Electrons at fillings 2/11, 2/7 and 1/2 of graphene's N = 3 Landau level, with Yukawa repulsion

Spin-polarized electrons on the infinite plane are confined to graphene's N = 3 Landau level, with ν particles per flux quantum. Lengths are in magnetic lengths ℓ, and energies in e²/ℓ. The pair potential is v(r) = exp(−r)/r, with transform v̂(k) = 2π/√(k² + 1). The level's form factor is F = 1 − (5/4)x + (1/4)x² − (1/96)x³, with x = k². We bound ε, the least interaction energy per particle less the uniform mean field, in this projected model.

Bounds are rounded outwards: lower ones and their terms down, and upper ones (the trial states' energies) up. Gaps and percentages come from the printed numbers.

The guiding centres Rⱼ have a structure factor s = ⟨|Σⱼ exp(ik·Rⱼ)|²⟩/N ≥ 0, averaged over angles and without the mean density's peak. Write x = k² and [f] = ∫s f exp(−x/2) dx. A particle has on average aₘ = 2ν − 2(−1)ᵐ + [Lₘ] ≥ 0 partners of relative angular momentum m, with Laguerre's Lₘ(x). The statistics make aₘ = 0 for even m. With U = (1 − (5/4)x + (1/4)x² − (1/96)x³)² v̂/(4π), ε = ε₀ + [U]/2, where ε₀ = −½∫U exp(−x/2) dx = −0.13246, rounded down. Since s ≥ 0, any W ≤ U has [W] ≤ [U]. A certificate is a W whose moment the constraints bound from below. Interval arithmetic proves each inequality for all x > 0.

Those are the pair constraints. For three-fermion operators O, ⟨O†O + OO†⟩ ≥ 0 gives matrix conditions on the same unknowns. T2 is for a pair with odd m and a hole with angular momentum j about it, up to some m + j. Its diagonal is aₘ/4 + [ψ] ≥ 1, where ψ = 2(i!/(i + l)!) xˡ Lᵢ⁽ˡ⁾(x)² exp(−x/2), i = min(m, j) and l = |m − j|. T1 is for three particles, up to some total angular momentum, and starts with 3a₁ + a₃ ≥ 16 − 16/(3ν).

ν = 2/11. Use T2 for m = 5 and j = 3, with ψ = (1/10)x²(10 − 10x + (5/2)x² − (1/6)x³)² exp(−x/2).
W = 0.06544L₀ + 0.02621L₂ + 0.01816L₃ + 0.03472L₄ + 0.0340575L₅ + 0.01857L₆ + 0.00377L₇ + 0.00423ψ = 0.2009275 − 0.5538775x + 0.987305x²/2 − 1.000965x³/6 + 0.6155075x⁴/24 − 0.2246475x⁵/120 + 0.04496x⁶/720 − 0.00377x⁷/5040 + 0.00423ψ ≤ U

x | 0.5 | 1.1 | 2 | 4.2 | 7.2 | 10 | 15
U | 0.07768 | 0.00257 | 0.09823 | 0.08206 | 0.2007 | 1.433 | 1.398
W | 0.03068 | 0.00254 | 0.08860 | 0.08201 | 0.2006 | 1.432 | 1.168

So [W] = 0.182135 − 0.401855ν + 0.01816a₃ + 0.033a₅ + 0.00377a₇ + 0.00423(a₅/4 + [ψ] − 1), and ε ≥ −0.13246 + 0.05453 = −0.07793.

ν = 2/7. Use T2 for m = 3 and j = 2, with ψ = (2/3)x(3 − 3x + (1/2)x²)² exp(−x/2). The optimum with pair constraints alone violates it, with a₃/4 + [ψ] = 0.875.
W = 0.05232L₀ + 0.01931L₂ + 0.015965L₃ + 0.02956L₄ + 0.02546L₅ + 0.01284L₆ + 0.00158L₇ + 0.01702ψ = 0.157035 − 0.420155x + 0.724945x²/2 − 0.700905x³/6 + 0.40476x⁴/24 − 0.13568x⁵/120 + 0.0239x⁶/720 − 0.00158x⁷/5040 + 0.01702ψ ≤ U

x | 0.5 | 1 | 2 | 4.8 | 7 | 10.7 | 15
U | 0.07768 | 0.00004 | 0.09823 | 0.03190 | 0.1519 | 1.777 | 1.398
W | 0.03566 | 0.00002 | 0.07617 | 0.03189 | 0.1469 | 1.777 | 1.353

So [W] = 0.15907 − 0.31407ν + 0.01171a₃ + 0.02546a₅ + 0.00158a₇ + 0.01702(a₃/4 + [ψ] − 1), and ε ≥ −0.13246 + 0.03466 = −0.09780.

ν = 1/2. Use T2 for m = 5 and j = 1, with ψ = (1/60)x⁴(5 − x)² exp(−x/2). The optimum with pair constraints alone violates it, with a₅/4 + [ψ] = 0.655.
W = 0.0039L₀ + 0.0015L₂ + 0.0068L₄ + 0.008275L₅ + 0.0045L₆ + 0.0001L₇ + 0.0331ψ = 0.025075 − 0.099275x + 0.19465x²/2 − 0.20345x³/6 + 0.119175x⁴/24 − 0.037375x⁵/120 + 0.0052x⁶/720 − 0.0001x⁷/5040 + 0.0331ψ ≤ U

x | 0.5 | 1.1 | 2 | 4 | 7.4 | 10 | 16.2
U | 0.07768 | 0.00257 | 0.09823 | 0.09938 | 0.2563 | 1.433 | 0.5182
W | −0.00363 | 0.00237 | 0.04373 | 0.01568 | 0.2558 | 1.320 | 0.4685

So [W] = 0.04975 − 0.05015ν + 0.0001a₇ + 0.0331(a₅/4 + [ψ] − 1), and ε ≥ −0.13246 + 0.01233 = −0.12013.

Upper bounds come from Hartree–Fock states. Uniform occupation gives νε₀, and each density wave adds its direct energy less its exchange. Laughlin's 1/p state has aₘ = 0 for m < p, so its energy is at most the largest that the constraints then allow. Each crystal starts as named and is iterated towards self-consistency, which changes its pattern where marked.

State | ν = 2/11 | ν = 2/7 | ν = 1/2
uniform occupation | −0.0240 | −0.0378 | −0.0662
stripes | −0.0558 (period 6.2) | −0.0729 (period 6.5) | −0.0960 (period 6.8)
triangular Wigner crystal | −0.0595 | −0.0494 | −0.0764
triangular crystal of 2-particle bubbles | −0.0613 | −0.0785 | −0.0776
triangular crystal of 3-particle bubbles | −0.0397 | −0.0771 | −0.0903
triangular crystal of 4-particle bubbles | −0.0614 (relaxed to another pattern) | −0.0602 | −0.0924
Laughlin fluid | 0.0253 (1/5 with quasiholes) | 0.0064 (1/3 with quasiholes) | –
triangular crystal of 5-particle bubbles | – | −0.0417 | −0.0899
domains of Laughlin's 1/3 and 2/3 | – | – | −0.0281

Optimized lower bounds follow, first from the pair constraints up to a given m, and last with one group of them left out.

Constraints | ν = 2/11 | ν = 2/7 | ν = 1/2 | Time
s ≥ 0 alone | −0.1325 | −0.1325 | −0.1325 | –
m ≤ 1 | −0.1325 | −0.1325 | −0.1325 | 0.07 s
m ≤ 3 | −0.1325 | −0.1325 | −0.1325 | 0.06 s
m ≤ 5 | −0.1136 | −0.1208 | −0.1305 | 0.03 s
m ≤ 7 | −0.0785 | −0.0984 | −0.1246 | 0.05 s
m ≤ 11 | −0.0766 | −0.0977 | −0.1231 | 0.07 s
m ≤ 15 | −0.0764 | −0.0976 | −0.1231 | 0.08 s
m ≤ 19 | −0.0762 | −0.0976 | −0.1231 | 0.1 s
pairs and T1 to 15 | −0.0762 | −0.0976 | −0.1087 | 0.2 s
pairs and T2 to 4 | −0.0762 | −0.0976 | −0.1221 | 0.1 s
pairs and T2 to 10 | −0.0760 | −0.0940 | −0.1110 | 0.2 s
pairs and T1 to 15 and T2 to 16 | −0.0755 | −0.0937 | −0.1075 | 0.8 s
m ≤ 19 without the statistics' zeros | −0.0765 | −0.0978 | −0.1238 | –
m ≤ 19 without aₘ ≥ 0 | −0.1308 | −0.1311 | −0.1315 | –

With gaps relative to the best trial state's gain over uniform occupation:
At ν = 2/11, −0.0755 ≤ ε ≤ −0.0614 (38%); T1 and T2 close 4.7% of the gap that pairs leave.
At ν = 2/7, −0.0937 ≤ ε ≤ −0.0785 (37%); T1 and T2 close 20% of the gap that pairs leave.
At ν = 1/2, −0.1075 ≤ ε ≤ −0.0960 (39%); T1 and T2 close 58% of the gap that pairs leave.

The first amplitudes at the relaxations' optima are uncertified, and 0 means under 0.0005.

m | 1 | 3 | 5 | 7
pseudopotential Vₘ | 0.0500 | 0.0504 | 0.0549 | 0.0167
ν = 2/11: aₘ with pair constraints | 0.16 | 0 | 0 | 0
with T1 and T2 | 0.14 | 0 | 0 | 0
in the best trial state | 0.51 | 0.05 | 0.18 | 0.52
ν = 2/7: aₘ with pair constraints | 1.04 | 0 | 0 | 0
with T1 and T2 | 1.18 | 0 | 0 | 0.81
in the best trial state | 1.01 | 0.14 | 0.59 | 1.18
ν = 1/2: aₘ with pair constraints | 2.26 | 1.09 | 0 | 3.47
with T1 and T2 | 1.95 | 1.31 | 0.83 | 3.03
in the best trial state | 2.13 | 1.36 | 1.42 | 1.74